Handy–Bessis bounds for the well 0.1x⁶ − 4x

A particle on the whole line has H = ½p² + V, with V = 0.1x⁶ − 4x and ħ = m = 1. Bound the lowest level, E₀.

Bounds, including derived ones, are rounded outwards (lower ones down, upper ones up). Widths come from the printed numbers.

The lowest state has no node, so μₜ = ∫xᵗψ dx are the moments of a positive measure. For a test function h, (H − E)h = R with
  R = −0.5h″ + (0.1x⁶ − 4x − E)h.
At E = E₀, ∫Rψ dx = 0. Taking h = xᵗ gives
  0.1μₜ₊₆ − 4μₜ₊₁ − Eμₜ − 0.5t(t − 1)μₜ₋₂ = 0
With μ₀ = 1, in terms of E, μ₁, μ₂, μ₃ and μ₄,
  μ₆ = 10E + 40μ₁
  μ₇ = 10Eμ₁ + 40μ₂
  μ₈ = 10 + 10Eμ₂ + 40μ₃
  μ₉ = 30μ₁ + 10Eμ₃ + 40μ₄

Their Hankel matrix must be positive. For instance,
  μ₄μ₆ − μ₅² = 10Eμ₄ + 40μ₁μ₄ − μ₅² ≥ 0
  μ₆μ₈ − μ₇² = 100E + 400μ₁ + 100E²μ₂ + 400Eμ₃ − 100E²μ₁² − 400Eμ₁μ₂ + 1600μ₁μ₃ − 1600μ₂² ≥ 0
Where that fails, some h has R > 0, which the integral above forbids at E₀. At E = −4.2,
  h = x⁴ − 5x³ + 6x² + 2.4
  h″ = 12x² − 30x + 12
  R = 0.1x¹⁰ − 0.5x⁹ + 0.6x⁸ + 0.24x⁶ − 4x⁵ + 24.2x⁴ − 45x³ + 19.2x² + 5.4x + 4.08
R is positive, with minimum 0.29 at x ≈ 1.49. As h > 0 too, the local energy E + R/h exceeds E, and E₀ > −4.2 (Barta).
At E = −2.8,
  h = x⁸ − 4x⁷ − 2x⁶ + 17x⁵ + 7x⁴ − 27x³ − 10x² − 14x − 0.2
  h″ = 56x⁶ − 168x⁵ − 60x⁴ + 340x³ + 84x² − 162x − 20
  R = 0.1x¹⁴ − 0.4x¹³ − 0.2x¹² + 1.7x¹¹ + 0.7x¹⁰ − 6.7x⁹ + 17.8x⁸ − 4.6x⁷ − 101.62x⁶ + 103.6x⁵ + 157.6x⁴ − 205.6x³ − 14x² + 42.6x + 9.44
R is positive, with minimum 0.31 at x ≈ 0.963. Here h changes sign at x ≈ −0.0144 and 2.26. Kept only where h < 0, so that hR < 0, the test function is a trial state of energy below E, so E₀ < −2.8.
The table has the best bounds found as more moments are used, each with an exactly checked h. Diagonalization guides the search for E. The interval's width is relative to the first excitation energy, E₁ − E₀ ≈ 3.00.

moments up to | matrix size | E₀ | width | seconds
x⁶ | 4 | ≥ −4.9 | — | 0.03
x⁸ | 5 | ≥ −4.9 | — | 0.03
x¹⁰ | 6 | ≥ −3.9 | — | 0.03
x¹² | 7 | [−3.60, −1.6] | 0.67 | 0.04
x¹⁴ | 8 | [−3.50, −2.87] | 0.21 | 0.04
x¹⁶ | 9 | [−3.22, −2.88] | 0.11 | 0.05
x²⁰ | 11 | [−3.157, −3.103] | 0.018 | 0.06
x²⁴ | 13 | [−3.1246, −3.1154] | 0.0031 | 0.08
x²⁸ | 15 | [−3.12023, −3.1188] | 4.8×10⁻⁴ | 0.1
x³² | 17 | [−3.11999, −3.11977] | 7.3×10⁻⁵ | 0.2
x⁴⁰ | 21 | [−3.1198395, −3.1198349] | 1.5×10⁻⁶ | 0.4

Any positive factor may multiply both the measure and the test function, which changes the recursion. With moments up to x²⁰, and factors scaled to the diagonalized state's size:

factor | E₀ | width
exp(−0.06x²) | [−3.154, −3.107] | 0.016
exp(−0.14x²) | [−3.147, −3.108] | 0.013
exp(−0.4x²) | [−3.127, −3.102] | 0.0083
exp(−0.01x⁴) | [−3.144, −3.111] | 0.011
exp(−0.03x⁴) | [−3.128, −3.1168] | 0.0037
exp(−0.08x⁴) | [−3.11989, −3.11964] | 8.3×10⁻⁵

With the factor exp(−0.08x⁴),
  R = −0.5h″ + 0.32x³h′ + (0.0488x⁶ + 0.48x² − 4x − E)h
  0.0488μₜ₊₆ + 0.16(2t + 3)μₜ₊₂ − 4μₜ₊₁ − Eμₜ − 0.5t(t − 1)μₜ₋₂ = 0
At E = −3.15,
  h = x⁶ − 4.3x⁵ + 2.4x⁴ + 2x³ + 8.7x² + 4.7x + 3.33
  h′ = 6x⁵ − 21.5x⁴ + 9.6x³ + 6x² + 17.4x + 4.7
  h″ = 30x⁴ − 86x³ + 28.8x² + 12x + 17.4
  R = 0.0488x¹² − 0.20984x¹¹ + 0.11712x¹⁰ + 0.0976x⁹ + 2.82456x⁸ − 12.71464x⁷ + 24.736504x⁶ − 20.265x⁵ − 5.696x⁴ + 18.26x³ − 4.1966x² − 4.515x + 1.7895
R is positive, with minimum 0.045 at x ≈ 0.580. Also h > 0, so E₀ > −3.15.
At E = −3.1,
  h = x⁸ − 7x⁷ + 10x⁶ + 13x⁵ − 40x³ − 49x² − 64.4x − 15.4
  h′ = 8x⁷ − 49x⁶ + 60x⁵ + 65x⁴ − 120x² − 98x − 64.4
  h″ = 56x⁶ − 294x⁵ + 300x⁴ + 260x³ − 240x − 98
  R = 0.0488x¹⁴ − 0.3416x¹³ + 0.488x¹² + 0.6344x¹¹ + 3.04x¹⁰ − 24.992x⁹ + 52.7088x⁸ − 37.80272x⁷ − 49.75152x⁶ + 129.7x⁵ − 44.88x⁴ − 109.52x³ + 98.308x² − 18.04x + 1.26
R is positive, with minimum 0.11 at x ≈ 1.17. Here h changes sign at x ≈ −0.288 and 3.16, so E₀ < −3.1.

moments up to | E₀ with this factor | width | seconds
x⁶ | ≥ −4.4 | — | 0.02
x⁸ | [−3.8, 4.2] | 2.7 | 0.04
x¹⁰ | [−3.51, −2.98] | 0.18 | 0.04
x¹² | [−3.145, −2.99] | 0.052 | 0.04
x¹⁴ | [−3.134, −3.107] | 0.0090 | 0.05
x¹⁶ | [−3.1226, −3.11956] | 0.0010 | 0.06
x²⁰ | [−3.11989, −3.11964] | 8.3×10⁻⁵ | 0.09
x²⁴ | [−3.1198401, −3.119830] | 3.4×10⁻⁶ | 0.1
x²⁸ | [−3.11983841, −3.11983786] | 1.8×10⁻⁷ | 0.2

Let E* be the lowest level for V = 0.1x⁶ − 2x. With test functions exp(−0.08x⁴) h,
  R = −0.5h″ + 0.32x³h′ + (0.0488x⁶ + 0.48x² − 2x − E)h
  0.0488μₜ₊₆ + 0.16(2t + 3)μₜ₊₂ − 2μₜ₊₁ − Eμₜ − 0.5t(t − 1)μₜ₋₂ = 0
  μ₆ = (1250E + 2500μ₁ − 600μ₂)/61
  μ₇ = (1250Eμ₁ + 2500μ₂ − 1000μ₃)/61
  μ₈ = (1250 + 1250Eμ₂ + 2500μ₃ − 1400μ₄)/61
At E = −0.86,
  h = x⁶ − 10x⁴ − 9x³ + 28x² + 52.6x + 33.9
  h′ = 6x⁵ − 40x³ − 27x² + 56x + 52.6
  h″ = 30x⁴ − 120x² − 54x + 56
  R = 0.0488x¹² − 0.488x¹⁰ − 0.4392x⁹ + 3.7664x⁸ + 0.56688x⁷ − 15.08568x⁶ + 7.04x⁵ + 25.76x⁴ − 21.66x³ − 4.848x² + 4.436x + 1.154
R is positive, with minimum 0.017 at x ≈ 0.859. Also h > 0, so E* > −0.86.
At E = −0.7,
  h = x⁶ − 20x⁵ + 100x⁴ + 100x³ − 230x² − 600x − 310
  h′ = 6x⁵ − 100x⁴ + 400x³ + 300x² − 460x − 600
  h″ = 30x⁴ − 400x³ + 1200x² + 600x − 460
  R = 0.0488x¹² − 0.976x¹¹ + 4.88x¹⁰ + 4.88x⁹ − 8.824x⁸ − 72.88x⁷ + 201.572x⁶ − 70x⁵ − 402.6x⁴ + 250x³ + 290.2x² − 100x + 13
R is positive, with minimum 1.8 at x ≈ 1.55. Here h changes sign at x ≈ −0.733 and 2.31, so E* < −0.7.
Moments up to x²⁸ put E* in [−0.8367741, −0.8367712], and E* − E₀ in [2.28306376, 2.28306721].